Certifying the spin gap of a Möbius ladder with 5 rungs in the Hubbard model

The 10 sites have one orbital each, and the 15 bonds are 1–2–…–10, 1–6, 1–10, 2–7, 3–8, 4–9 and 5–10. The Hamiltonian is H = −t Σ hᵢⱼ + U Σ nᵢ↑nᵢ↓, where hᵢⱼ = Σσ (c†ᵢσ cⱼσ + h.c.) hops along a bond. Here t = 1 and U = 3, so energies are in units of t.

For nine electrons in this finite lattice model, E(S) is the lowest energy with total spin S. Which spin lies lowest, and by how much?

Bounds are rounded outwards (lower ones down, upper ones up). Gaps and percentages come from the rounded numbers.

The one-electron levels are ±3, ±1.618 (twice) and ±0.618 (twice), so nine free electrons leave an open shell, with three in the two orbitals at −0.618. The table has the first four of the five possible spins.

S | multiplets | free electrons | E(S) ≤ (Lanczos vector)
1/2 | 27,720 | −14.33 | −9.556
3/2 | 19,800 | −13.09 | −8.740
5/2 | 4,950 | −10.85 | −7.470
7/2 | 440 | −7.62 | −5.571

The trial states suggest Δ = E(3/2) − E(1/2) ≈ 0.816, but a positive lower bound on Δ needs a lower bound on E(3/2) above −9.556. We minimize ⟨H⟩ over moments for which ⟨A†B⟩ is a positive semidefinite matrix, and verify the dual solution in interval arithmetic. The sector enters as ⟨A†Z⟩ = 0 for Z = Σnᵢ − 9 and the total Sᶻ − S and S⁺, which annihilate a multiplet's top state. Moments are averaged over the 20 permutations of the sites that preserve H. Rung 0 draws A and B from 1, cᵢσ, nᵢ, nᵢ↑nᵢ↓, cᵢ↑cᵢ↓ and the spins Sᵢ, and each later rung adds a family, all together with adjoints, spin-rotated images and i ↔ j.

rung | added | moments | seconds | E(1/2) ≥ | E(3/2) ≥ | Δ ≥ | Δ ≤
0 | – | 53 and 53 | 0.1 | −14.327 | −13.091 | −3.535 | 5.587
1 | nᵢ↓cᵢ↑ on the 10 sites | 73 and 73 | 0.1 | −10.701 | −9.932 | −0.376 | 1.961
2 | Sᶻᵢcⱼ↑ + S⁻ᵢcⱼ↓ on the 15 bonds | 179 and 179 | 0.5 | −10.172 | −9.397 | 0.159 | 1.432
3 | Sᶻᵢcₖ↑ + S⁻ᵢcₖ↓ on the 20 pairs i, k two bonds apart | 439 and 439 | 1.8 | −9.985 | −9.269 | 0.287 | 1.245
4 | c†ᵢσ cⱼσ′ and cᵢσ cⱼσ′ on the 15 bonds | 582 and 582 | 3.4 | −9.981 | −9.256 | 0.300 | 1.241
5 | c†ⱼ↓cᵢ↑cᵢ↓ on the 15 bonds | 811 and 811 | 6.0 | −9.926 | −9.193 | 0.363 | 1.186
6 | nᵢcⱼ↑ on the 15 bonds | 1100 and 1100 | 9.9 | −9.875 | −9.156 | 0.400 | 1.135

Rung 2 is the first to prove Δ > 0, and the last bracket is 90% as wide as the expected gap. For the other spins, rung 1 without the condition on S⁺ gives E(S) ≥ −8.444 for all S ≥ 5/2. So the ground state is a doublet, and these bounds put every other spin at least 0.400 higher. The differences of each rung's two lower bounds, 0.769, 0.775, 0.716, 0.725, 0.733 and 0.719 from rung 1 on, are only estimates. At rung 6, a rotation-invariant mixture with only ⟨S²⟩ ≥ 15/4 has 520 moments and gives E(3/2) ≥ −9.907, a loss of 0.751. Keeping Sᶻ = 3/2 but dropping the condition on S⁺ gives −9.159, a loss of 0.003.

Some uncertified moments at rung 6, beside the symmetry-averaged trial states', are:

moment | S = 1/2, optimum | S = 1/2, trial | S = 3/2, optimum | S = 3/2, trial
⟨Sᶻ₁⟩ | 0.050 | 0.050 | 0.150 | 0.150
⟨h₁₂⟩ | 0.991 | 1.018 | 0.775 | 0.756
⟨h₁₆⟩ | 0.613 | 0.594 | 0.826 | 0.889
electrons per orbital at −3.000 | 1.944 | 1.939 | 1.935 | 1.934
electrons per orbital at −1.618 | 1.859 | 1.897 | 1.781 | 1.873
electrons per orbital at −0.618 | 1.393 | 1.406 | 1.111 | 1.017
electrons per orbital at 0.618 | 0.186 | 0.126 | 0.534 | 0.522
electrons per orbital at 1.618 | 0.066 | 0.076 | 0.084 | 0.095

For other values of U the first rungs give these lower bounds on Δ.

U | E(1/2) ≤ | E(3/2) ≤ | difference | rung 1 | rung 2 | rung 3 | rung 4 | rung 5 | rung 6
−8 | −37.967 | −32.479 | 5.488 | 3.417 | 3.739 | 3.847 | 3.924 | 4.286 | 4.609
−2 | −18.879 | −17.104 | 1.775 | 1.105 | 1.199 | 1.287 | 1.306 | 1.459 | 1.562
1 | −12.465 | −11.403 | 1.062 | 0.761 | 0.896 | 0.949 | 0.955 | 0.982 | 0.996
2 | −10.879 | −9.950 | 0.929 | 0.183 | 0.510 | 0.608 | 0.621 | 0.672 | 0.700
4 | −8.478 | −7.763 | 0.715 | −0.849 | −0.148 | 0.003 | 0.016 | 0.086 | 0.132
8 | −5.967 | −5.531 | 0.436 | −1.884 | −0.834 | −0.636 | −0.603 | −0.530 | −0.434
16 | −4.313 | −4.082 | 0.231 | −2.280 | −1.117 | −0.888 | −0.831 | −0.785 | −0.605